A ±J spin glass on the simple cubic lattice, repeating every 27 sites

The infinite simple cubic lattice consists of the integer points (x, y, z), with metric R² = x² + y² + z². Spins σ = ±1 have H = −Σ J σσ′, with bonds on the pairs at R² = 1. The couplings have periods (3,0,0), (0,3,0) and (0,0,3). A cell's sites are a (0,0,0), b (1,0,0), c (2,0,0), d (0,1,0), e (1,1,0), f (2,1,0), g (0,2,0), h (1,2,0), i (2,2,0), j (0,0,1), k (1,0,1), l (2,0,1), m (0,1,1), n (1,1,1), o (2,1,1), p (0,2,1), q (1,2,1), r (2,2,1), s (0,0,2), t (1,0,2), u (2,0,2), v (0,1,2), w (1,1,2), x (2,1,2), y (0,2,2), z (1,2,2), A (2,2,2). Two letters name a bond, which may cross into the next cell. Unless listed, J = 1.

Sample 1: J = −1 on cf, ci, cl, gi, ir, nw, or, ox, wz, zA.
Sample 2: J = −1 on ac, be, bt, cl, cu, en, ew, gi, gp, gy, jl, jp, kl, kq, lu, mv, nw, or, qz, rA, su, sv, uA, wx, zA.
Sample 3: J = −1 on ad, aj, as, bk, bt, dg, dm, eh, en, fi, fo, gp, gy, hi, ir, iA, jk, jl, kl, kn, kq, kt, mp, no, nw, or, pq, pr, su, sy, tz, vy, yA, zA.
Sample 4: J = −1 on ad, be, ci, dg, ef, eh, fx, gp, gy, hi, hz, js, lu, pr, su, sv, tu, ux, vx.

Bound each sample's ground-state energy per cell, E₀, over all configurations of the infinite lattice.

Per cell, E = −S + 2W, where S is the sum of the strengths |J|, and W is that sum over the broken (positive) terms. A loop with a negative product of J is frustrated: it must break a bond. If such loops are weighted so that those through each term add to at most its strength, their total weight is at most W. Those tried here repeat no letter, and loops must close in the infinite lattice.

Sample 1 has S = 81. Its shortest candidates have 4 terms (acfd, aclj, bcfe, bcih, bclk, cfxu, ciAu, cirl, dfig, ehzw, giAy, hiAz, hirq, knwt, loxu, mnwv, morp, moxv, norq, qrAz, tuAz, vwzy), and the best weights give W ≥ 47/5. Allowing up to 6 terms (252 candidates) gives 10.
The certificate puts weight 1 on aclj, bcfe, ciAu, dfig, hirq, knwt, loxu, morp, vwzy, sutzAy. So E₀ ≥ −81 + 2·10 = −61.
Setting σ = +1 on the whole cell breaks cf, ci, cl, gi, ir, nw, or, ox, wz, zA, so W = 10 and E₀ = −61. The shortest loops proved 94% of W.

Sample 2 has S = 81. Its shortest candidates have 4 terms (abed, abts, acfd, aclj, acus, advs, agys, bcfe, bewt, bhqk, bhzt, cfol, cfxu, cirl, denm, dewv, dfig, dgpm, dgyv, efon, ehqn, ehzw, firo, ghqp, ghzy, hiAz, jlom, jlus, jpys, klon, knwt, loxu, lrAu, morp, moxv, mpyv, norq, pqzy, prAy, qrAz, stwv, tuxw), and the best weights give W ≥ 27/2. Breaking as, cf, de, dg, hq, hz, mo, py, tw in every cell and cl, fo, ir, jl, lo, lu, no, qr, rA in 1/2 of the cells would pay for these, but gives aclrpg only 1/2 of a break. Allowing up to 6 terms (334 candidates) gives 14.
The certificate puts weight 1 on agys, abed, aclj, bhqk, cfxu, dgpm, firo, hiAz, klon, moxv, pqzy, stwv, jprlus, nqrAxw. So E₀ ≥ −81 + 2·14 = −53.
Setting σ = −1 only on e, f, g, h, i, l, o, v, w, y, z, and reversing all spins with each step of (3,0,0), (0,3,0) or (0,0,3), breaks as, cf, de, dg, hq, hz, ir, jl, no, ox, pr, py, rA, tw, so W = 14 and E₀ = −53. The shortest loops proved 96% of W. A ground state can break terms with spare strength only at zero density, and here these are bc, bt, ci, df, dv, ef, eh, en, ew, gh, gi, jk, jm, kt, mn, tu, tz, uA, vy, wz, yA.

Sample 3 has S = 81. Its shortest candidates have 4 terms (abed, abkj, acfd, admj, agys, bcih, bcut, benk, bewt, cfol, ciAu, cirl, dgyv, efih, efon, ehzw, ghzy, giAy, girp, hiAz, jkqp, jlom, jpys, klon, knwt, kqzt, mnwv, morp, nqzw, orAx, pqzy, qrAz, suAy, suxv, vwzy, wxAz), and the best weights give W ≥ 100/7. Allowing up to 6 terms (346 candidates) gives 15.
The certificate puts weight 1 on dgyv, mnwv, suxv; 1/2 on admj, abkj, acfd, benk, bewt, bcut, cfol, cirl, ciAu, ehzw, efon, efih, girp, hiAz, jpys, jkqp, jlom, kqzt, morp, orAx, pqzy, wxAz, jlrAys, knoxwt. So E₀ ≥ −81 + 2·15 = −51.
Setting σ = −1 only on d, e, f, k, p, y, z, and reversing all spins with each step of (0,0,3), breaks aj, be, cf, cu, gy, hi, ir, jl, jp, no, nw, or, qz, su, wz, so W = 15 and E₀ = −51. The shortest loops proved 95% of W.

Sample 4 has S = 81. Its shortest candidates have 4 terms (acfd, acig, acus, admj, agpj, agys, bcut, benk, bewt, bhzt, ciAu, cirl, dfig, efih, efon, ehqn, fiAx, ghqp, giAy, hirq, jkts, jlrp, jlus, jpys, lrAu, morp, moxv, prAy, stwv, suAy, tuAz, vxAy), and the best weights give W ≥ 12. Breaking ad, ag, cu, en, fi, hq, js, lr, mo, tw, tz, yA in every cell would pay for these, but gives ajmdvs no break. Allowing up to 6 terms (306 candidates) gives 13.
The certificate puts weight 1 on agys, acfd, cirl, efon, fiAx, ghqp, jlus, moxv, prAy, stwv, tuAz, bedmnk, bhzqkt. So E₀ ≥ −81 + 2·13 = −55.
Setting σ = +1 only on d, e, i, s, u, and reversing all spins with each step of (3,0,0) or (0,0,3), breaks ac, bt, dm, en, fi, gp, ir, jl, mo, st, sy, uA, yA, so W = 13 and E₀ = −55. The shortest loops proved 92% of W.

All this took 4 s.